Order of two Bloch levels at Γ in a rectangular lattice with plane group p2gg

A particle in the infinite continuum has H = −∇² + V, with

V = −2 C₁ + C₂ + C₃
C₁ = cos x cos y
C₂ = cos 2x
C₃ = sin x sin 2y

The coordinates are the phases bᵢ·r of the cell's reciprocal basis, so ∇² = ∂x² + 1.5∂y², with energies in units of ħ²b₁²/2m. Reciprocal vectors G = (h, j) have integer entries, and |G|² = h² + 1.5j².

At Bloch vector k = (0, 0), sector A is even under (x, y) → (−x + π, y + π), and odd under (x + π, −y + π). Sector B is even under (−x, −y), and odd under (−x + π, y + π). Bound their lowest levels, E_A and E_B, and Δ = E_B − E_A.

Bounds are rounded outwards (lower ones down, upper ones up). Percentages, and bounds on Δ for this V, come from the printed numbers.

Term by term V ≥ −(2×1 + 1×1 + 1×1) = −4, and subdividing the cell proves V ≥ v = −2.22.

Sector A has symmetrized waves of kinetic energy 1, 2.5, 5.5, …, of which twelve are needed.

function | kinetic energy t | mean square
f₁ = sin x | 1 | 1/2
f₂ = cos x sin y | 2.5 | 1/4
f₃ = sin 2x cos y | 5.5 | 1/4
f₄ = sin 2y | 6 | 1/2
f₅ = sin x cos 2y | 7 | 1/4
f₆ = sin 3x | 9 | 1/2
f₇ = cos 2x sin 2y | 10 | 1/4
f₈ = cos 3x sin y | 10.5 | 1/4
f₉ = cos x sin 3y | 14.5 | 1/4
f₁₀ = sin 3x cos 2y | 15 | 1/4
f₁₁ = sin 4x cos y | 17.5 | 1/4
f₁₂ = cos 3x sin 3y | 22.5 | 1/4

C₁f₁ = (1/2) f₃
C₂f₁ = −(1/2) f₁ + (1/2) f₆
C₃f₁ = (1/2) f₄ − (1/2) f₇
Vf₁ = −0.5 f₁ − f₃ + 0.5 f₄ + 0.5 f₆ − 0.5 f₇
C₁f₃ = (1/4) f₁ + (1/4) f₅ + (1/4) f₆ + (1/4) f₁₀
C₂f₃ = (1/2) f₁₁
C₃f₃ = (1/4) f₂ − (1/4) f₈ + (1/4) f₉ − (1/4) f₁₂
Vf₃ = −0.5 f₁ + 0.25 f₂ − 0.5 f₅ − 0.5 f₆ − 0.25 f₈ + 0.25 f₉ − 0.5 f₁₀ + 0.5 f₁₁ − 0.25 f₁₂

So f₁ has energy θ = 1 − 0.5 = 0.5, and squared couplings (after normalization) w₃ = 1²/2 = 0.5, w₄ = 0.5² = 0.25, w₆ = 0.5² = 0.25 and w₇ = 0.5²/2 = 0.125. Orthogonal to f₁ and f₃, H ≥ t + v ≥ 2.5 − 2.22 = 0.28. So E = 0.244 is a lower bound if the Schur complement of H − E on f₁ and f₃ is nonnegative. Each other function lowers that by at most the product of its couplings over t + v − E, which leaves 1/2 × [[a, b], [b, c]], with
a = 0.256 − 0.25/3.536 − 0.25/6.536 − 0.125/7.536 ≥ 0.1304
c = 2.628 − 0.03125/0.036 − 0.125/4.536 − 0.25/6.536 − 0.03125/8.036 − 0.03125/12.036 − 0.125/12.536 − 0.125/15.036 − 0.03125/20.036 ≥ 1.6678
|b| = |−0.5 + 0.25/6.536| ≤ 0.4618
As a > 0 and ac ≥ b², E_A ≥ 0.244. From above, f₁ + u f₃ has energy (0.5 − u + 2.75 u²)/(1 + 0.5 u²), and u = 0.2 gives E_A ≤ 0.402.

Sector B starts at t = 1, 1.5, 2.5, …, of which eight are needed.

function | t | mean square
g₁ = cos x | 1 | 1/2
g₂ = cos y | 1.5 | 1/2
g₃ = sin x sin y | 2.5 | 1/4
g₄ = cos 2x cos y | 5.5 | 1/4
g₅ = cos x cos 2y | 7 | 1/4
g₆ = cos 3x | 9 | 1/2
g₇ = sin 2x sin 2y | 10 | 1/4
g₈ = sin x sin 3y | 14.5 | 1/4

C₁g₁ = (1/2) g₂ + (1/2) g₄
C₂g₁ = (1/2) g₁ + (1/2) g₆
C₃g₁ = (1/2) g₇
Vg₁ = 0.5 g₁ − g₂ − g₄ + 0.5 g₆ + 0.5 g₇
C₁g₂ = (1/2) g₁ + (1/2) g₅
C₂g₂ = g₄
C₃g₂ = (1/2) g₃ + (1/2) g₈
Vg₂ = −g₁ + 0.5 g₃ + g₄ − g₅ + 0.5 g₈

Here θ = 1 + 0.5 = 1.5, and w₂ = 1² = 1, w₄ = 1²/2 = 0.5, w₆ = 0.5² = 0.25 and w₇ = 0.5²/2 = 0.125. Keeping g₁ and g₂, with E = 0.06 below 2.5 − 2.22:
a = 1.44 − 0.5/3.22 − 0.25/6.72 − 0.125/7.72 ≥ 1.231
c = 1.44 − 0.125/0.22 − 0.5/3.22 − 0.5/4.72 − 0.125/12.22 ≥ 0.6
|b| = |−1 + 0.5/3.22| ≤ 0.845
As a > 0 and ac ≥ b², E_B ≥ 0.06. From above, g₁ + u g₂ has energy (1.5 − 2 u + 1.5 u²)/(1 + u²), and u = 1 gives E_B ≤ 0.50.

So far −0.342 ≤ Δ ≤ 0.256, which leaves the order open. Now let P project on a sector's n functions of least kinetic energy, listed above or not. Ritz's upper bound ignores the rest. Schur's lower bound keeps the couplings to them, but lowers V to −2.22 among them. Aronszajn's lowers W = V + 2.22 ≥ 0 to WP(PWP)⁻¹PW, and also bounds the second level, which Temple's inequality needs.

sector | n | Ritz (upper) | Schur | Aronszajn | Temple | (upper − best lower)/splitting | time
A | 1 | 0.50 | 0.21 | 0.25 | no bound | 339% | 3 ms
A | 3 | 0.41 | 0.28 | 0.29 | 0.15 | 162% | 3 ms
A | 7 | 0.3181 | 0.3156 | 0.3157 | 0.3052 | 3.2% | 3 ms
A | 17 | 0.3160401 | 0.3160313 | 0.3160315 | 0.3159345 | 0.012% | 4 ms
A | 38 | 0.31603194 | 0.31603193 | 0.31603193 | 0.31603191 | 1.4×10⁻⁵% | 6 ms
B | 1 | 1.50 | −1.13 | −0.79 | no bound | 3101% | 3 ms
B | 3 | 0.459 | 0.359 | 0.368 | −0.027 | 123% | 3 ms
B | 7 | 0.3967 | 0.3888 | 0.3891 | 0.3293 | 10% | 3 ms
B | 17 | 0.389921 | 0.389879 | 0.389879 | 0.389124 | 0.057% | 3 ms
B | 38 | 0.38988234 | 0.38988232 | 0.38988232 | 0.38988222 | 2.7×10⁻⁵% | 5 ms

Hence 0.07385038 ≤ Δ ≤ 0.07385041, and A is lower. Among all the levels at this k (uncertified), E_A is band 2 and E_B is band 3.

First-order perturbation theory gives Δ = 1. Second order gives 0.5 − 0.5/4.5 − 0.25/5 − 0.25/8 − 0.125/9 ≈ 0.2938 for A, which is provably too low, by about 30% of |Δ|. For B it gives 1.5 − 1/0.5 − 0.5/4.5 − 0.25/8 − 0.125/9 ≈ −0.6563, which is provably too low, by about 1417% of |Δ|.

By Hellmann–Feynman, ⟨C⟩ is a level's slope in that term's amplitude. The means in the converged states are uncertified, and the last column is proved.

term | mean in f₁ | in state A | in g₁ | in state B | Δ without the term
C₁ | 0 | 0.09 | 0 | 0.51 | [0.761, 0.762]
C₂ | −1/2 | −0.54 | 1/2 | 0.16 | [−0.725, −0.724]
C₃ | 0 | −0.13 | 0 | −0.12 | [0.0675, 0.0676]

Removing C₂ reverses the order.